A moment hierarchy for spins 3/2 on a pair of 8-rings joined by one bond

All 16 sites have spin s = 3/2. H = Σ J Sᵢ·Sⱼ over 17 bonds:
J = 1 on the path 1–2–…–8, the path 9–10–…–16, 1–8, 1–9, 9–16
It has 4.3×10⁹ states and 8 site symmetries. Enclose its ground-state energy E₀.

Bounds are rounded outwards (lower ones down, upper ones up). Gaps and percentages come from the printed bounds.

Luttinger–Tisza. As a matrix, J + diag(μ) ⪰ 0 for μ = 3 on {1,9} and 2 on {2…8,10…16}. Then H + ½Σ μSᵢ² is a sum of squares, and E₀ ≥ −½Σ μ s(s+1) = −½(2×3×3.75 + 14×2×3.75) ≥ −63.750. With s² instead, unentangled states have ⟨H⟩ ≥ −38.250.

Or split H into solvable pieces and their symmetry images, and add up the minima. S(A) sums the spins on the sites A:
  0.5 S₁·S(2,8,9) ≥ −0.5×(3/2)×(9/2 + 1) = −4.125; likewise S₉·S(1,10,16)
  0.5 S₁·S(2,8) ≥ −0.5×(3/2)×(3 + 1) = −3; likewise S₉·S(10,16)
  S₃·S(2,4) ≥ −(3/2)×(3 + 1) = −6; likewise S₇·S(6,8), S₁₁·S(10,12) and S₁₅·S(14,16)
  S₅·S(4,6) ≥ −(3/2)×(3 + 1) = −6; likewise S₁₃·S(12,14)
Pairs in several pieces get their full J: 2×0.5 = 1 on 1–2, 1–9 (and pairs equivalent by symmetry). So E₀ ≥ −2×4.125 − 2×3 − 4×6 − 2×6 = −50.25. Luttinger–Tisza's optimum would make 0.5 S₁·S(2,8,9) ≈ −5.6, below its minimum.

Matrix-product states of spin 0 keeping 10, 30 and 100 multiplets (1 s) certify E₀ ≤ −47.395, −47.412 and −47.412. From below, minimize ⟨H⟩ over moments that obey ⟨O†O⟩ ≥ 0 for O in a growing span of operators, and two commutator conditions that any ground state meets. Quadratics are Sᵢ·Sⱼ, Sᵢ×Sⱼ and the symmetric traceless tensors SᵢᵃSⱼᵇ (also with i = j). Gaps are relative to the best trial energy, −47.412:
  the identity and the 16 spins, which is Luttinger–Tisza with the best μ (31 moments, <0.1 s): E₀ ≥ −63.750, gap 34%
  + quadratics on the 17 bonds (188 moments, <0.1 s): E₀ ≥ −48.305, gap 1.9%
  + quadratics on 37 pairs within distance 2 (474 moments, 0.2 s): E₀ ≥ −48.061, gap 1.4%
  + quadratics on all 120 pairs (1283 moments, 2 s): E₀ ≥ −47.769, gap 0.75%
  + ⟨[H, Sᵢ·Sⱼ×Sₖ]⟩ = 0 (1283 moments, 2 s): E₀ ≥ −47.742, gap 0.70%
  + ⟨[O†, [H, O]]⟩ ≥ 0 (1283 moments, 5 s): E₀ ≥ −47.661, gap 0.53%
  + Sᵢ(Sⱼ·Sₖ) and Sᵢ·Sⱼ×Sₖ on connected sites (2093 moments, 8 s): E₀ ≥ −47.482, gap 0.15%
So −2.9677 ≤ E₀/16 ≤ −2.9632. Entanglement gains at least −38.25 + 47.412 = 9.162, and the enclosure's width, 0.07, is 0.76% of that.

The quadratics gain 15.981 in reaching −47.769. That bound falls to −48.707 (6% of the gain lost) without Sᵢ·Sⱼ, falls to −55.831 (50% of the gain lost) without Sᵢ×Sⱼ and falls to −47.792 (under 1% of the gain lost) without the tensors.

Uncertified mean ⟨Sᵢ·Sⱼ⟩ in the last relaxation (trial state in brackets), for 33 of the 120 pairs:
  distance 1: −2.68 (−2.67) on 4 pairs like 1–2, −2.34 (−2.35) on 1–9, −2.89 (−2.89) on 4 pairs like 2–3, −2.85 (−2.84) on 4 pairs like 3–4, −2.86 (−2.86) on 4 pairs like 4–5
  distance 2: 1.90 (1.91) on 4 pairs like 1–3, 1.76 (1.77) on 4 pairs like 1–10
  distance 3: −1.73 (−1.75) on 4 pairs like 1–4
  distance 4: 1.64 (1.66) on 2 pairs like 1–5
  distance 5: −1.34 (−1.37) on 2 pairs like 1–13
The pieces' gap of 6.0% arises as the trial state's unrounded correlations give 0.5 S₁·S(2,8,9) ≈ −3.85 against −4.125, 0.5 S₁·S(2,8) ≈ −2.67 against −3, S₃·S(2,4) ≈ −5.73 against −6 and S₅·S(4,6) ≈ −5.72 against −6.

With ⟨H⟩ at most the trial energy, quadratics and commutators certify that in any ground state ⟨Sᵢ·Sⱼ⟩ on 1–9 is in [−2.61, −1.84], out of [−3.75, 2.25]. Likewise S(S+1) ≤ 2.2, so the total spin is at most 1. As no loop is frustrated, Lieb–Mattis does better, and gives exactly 0.